Ground-state bootstrap of two coupled Kerr oscillators with one-photon driving

Bosonic modes a and b have, with no cut-off on the number of quanta,
  H = a†²a² + a†a + 0.5b†²b² + 2b†b − 2(b† + b) − 0.25(a†b† + ab) + 2(a†b†a + a†ab).
Bound its lowest eigenvalue E₀ on both sides.

Bounds, including derived ones, are rounded outwards (lower ones down, upper ones up). Widths and growth factors come from the printed numbers, and keep two significant digits.

Means are taken in a ground state, averaged over complex conjugation, so they are real. The equations of motion are
  [a, H] = 2a†a² + 2b†a + 2ab + a − 0.25b†
  [b, H] = b†b² + 2a†a − 0.25a† + 2b − 2
Stationarity, ⟨[O, H]⟩ = 0, gives
  O = a: 2⟨a†a²⟩ + 2⟨ab⟩ + 2⟨b†a⟩ + ⟨a⟩ − 0.25⟨b⟩ = 0
  O = b: ⟨b†b²⟩ + 2⟨a†a⟩ − 0.25⟨a⟩ + 2⟨b⟩ − 2 = 0
  O = a²: 4⟨a†a³⟩ + 4⟨a²b⟩ + 4⟨b†a²⟩ + 4⟨a²⟩ − 0.5⟨b†a⟩ = 0
  O = a†b: −2⟨a†b†a²⟩ + ⟨b†²ab⟩ + 2⟨a†a²⟩ − 2⟨b†ab⟩ − 2⟨b†²a⟩ − 0.25⟨a²⟩ + ⟨b†a⟩ + 0.25⟨b²⟩ − 2⟨a⟩ = 0
  O = ab: 2⟨a†a²b⟩ + ⟨b†ab²⟩ + 2⟨a†a²⟩ + 2⟨ab²⟩ + 2⟨b†ab⟩ − 0.25⟨a†a⟩ + 3⟨ab⟩ − 0.25⟨b†b⟩ − 0.25 = 0
No operator lowers the ground energy, so ⟨O†[H, O]⟩ ≥ 0:
  O = a: −2⟨a†²a²⟩ − 4⟨a†ab⟩ − ⟨a†a⟩ + 0.25⟨ab⟩ ≥ 0
  O = a†: 2⟨a†²a²⟩ + 4⟨a†ab⟩ + 5⟨a†a⟩ − 0.25⟨ab⟩ + 4⟨b⟩ + 1 ≥ 0
  O = b: −⟨b†²b²⟩ − 2⟨a†ab⟩ + 0.25⟨ab⟩ − 2⟨b†b⟩ + 2⟨b⟩ ≥ 0
  O = b†: ⟨b†²b²⟩ + 2⟨a†ab⟩ − 0.25⟨ab⟩ + 4⟨b†b⟩ − 2⟨b⟩ + 2 ≥ 0
  O = a†a: 0.25⟨ab⟩ ≥ 0
  O = a†b: 2⟨a†²b†a²b⟩ − ⟨a†b†²ab²⟩ − 2⟨a†²a²b⟩ + 4⟨a†b†ab²⟩ + 0.25⟨a†a²b⟩ + 3⟨a†b†ab⟩ − 0.25⟨b†ab²⟩ − ⟨b†²b²⟩ − 2⟨a†ab⟩ + 4⟨b†b²⟩ + 0.5⟨ab⟩ − ⟨b†b⟩ + 2⟨b⟩ ≥ 0

By themselves, squares O†O with O above degree 2 add nothing, since their leading terms can't cancel. They count in the rows that impose both ⟨O†O⟩ ≥ 0 and ⟨O†[H, O]⟩ ≥ 0. The table has the least and greatest ⟨H⟩ that the constraints allow, for all O up to a degree, from exactly checked semidefinite duals. The width between them is relative to 0.0325, the best upper bound's gain over the best coherent state, whose energy is about −1.7275.

constraints | free moments | lower | upper | width | seconds
squares only | 37 | −1.76027 | none | — | 0.06
both, degree 2 | 52 | −1.76027 | −0.1868 | 48 | 0.2
both, degree 3 | 121 | −1.7599979988 | −1.759997962 | 1.1×10⁻⁶ | 2

A trial state with 30 oscillator states a mode gives E₀ ≤ −1.7599979979. With constraints left out at degree 3, each bound's distance from the opposite end of the best interval, [−1.7599979988, −1.7599979979], grows by the factor in brackets:

restriction | lower | upper
O above degree 2 only annihilates | −1.7600059 (×8800) | −1.75958 (×11000)
O above degree 2 has at most one creation operator | −1.75999819 (×210) | −1.759979 (×520)
no O above degree 2 mixes modes | −1.75999846 (×510) | −1.7584 (×43000)
⟨O†[H, O]⟩ ≥ 0 only to degree 2, stationarity kept | −1.759998017 (×21) | −1.7599934 (×120)
⟨O†O⟩ only to degree 2 | −1.76012 (×1.4×10⁵) | −1.7585 (×41000)

With ⟨H⟩ at most the trial state's energy, the constraints bound other means, beside uncertified values.

mean of | certified at degree 3 | an optimum with squares only
a†a | [0.002347, 0.002349] | 0.0025
b†b | [0.63026, 0.63028] | 0.63
a†²a² | [0.00000794, 0.00000833] | 0.00043
a† + a | [0.06693, 0.06695] | 0.067
a†² + a² | [0.001057, 0.001059] | 0.0020
a†b + b†a | [0.04618, 0.04619] | 0.046
a†b† + ab | [0.11709, 0.11710] | 0.12
a†b†ab | [0.003463, 0.003465] | 0.0043

The best coherent state, rounded to a = 0 and b = 0.8, gives E₀ ≤ −1.7152. On the Fock states |0, 0⟩, |0, 1⟩, |0, 2⟩, |0, 3⟩, |1, 1⟩,
  H = [0, −2, 0, 0, −0.25; −2, 2, −2√2, 0, 0; 0, −2√2, 5, −2√3, 0; 0, 0, −2√3, 9, 0; −0.25, 0, 0, 0, 3],
and the vector (1, 0.86, 0.43, 0.14, 0.05) gives E₀ ≤ −1.739. The ratio ⟨a†²a²⟩/⟨a†a⟩² is in [1.438, 1.513], so the quanta are bunched. The covariance of a†a and b†b is positive, in [0.001982, 0.001986].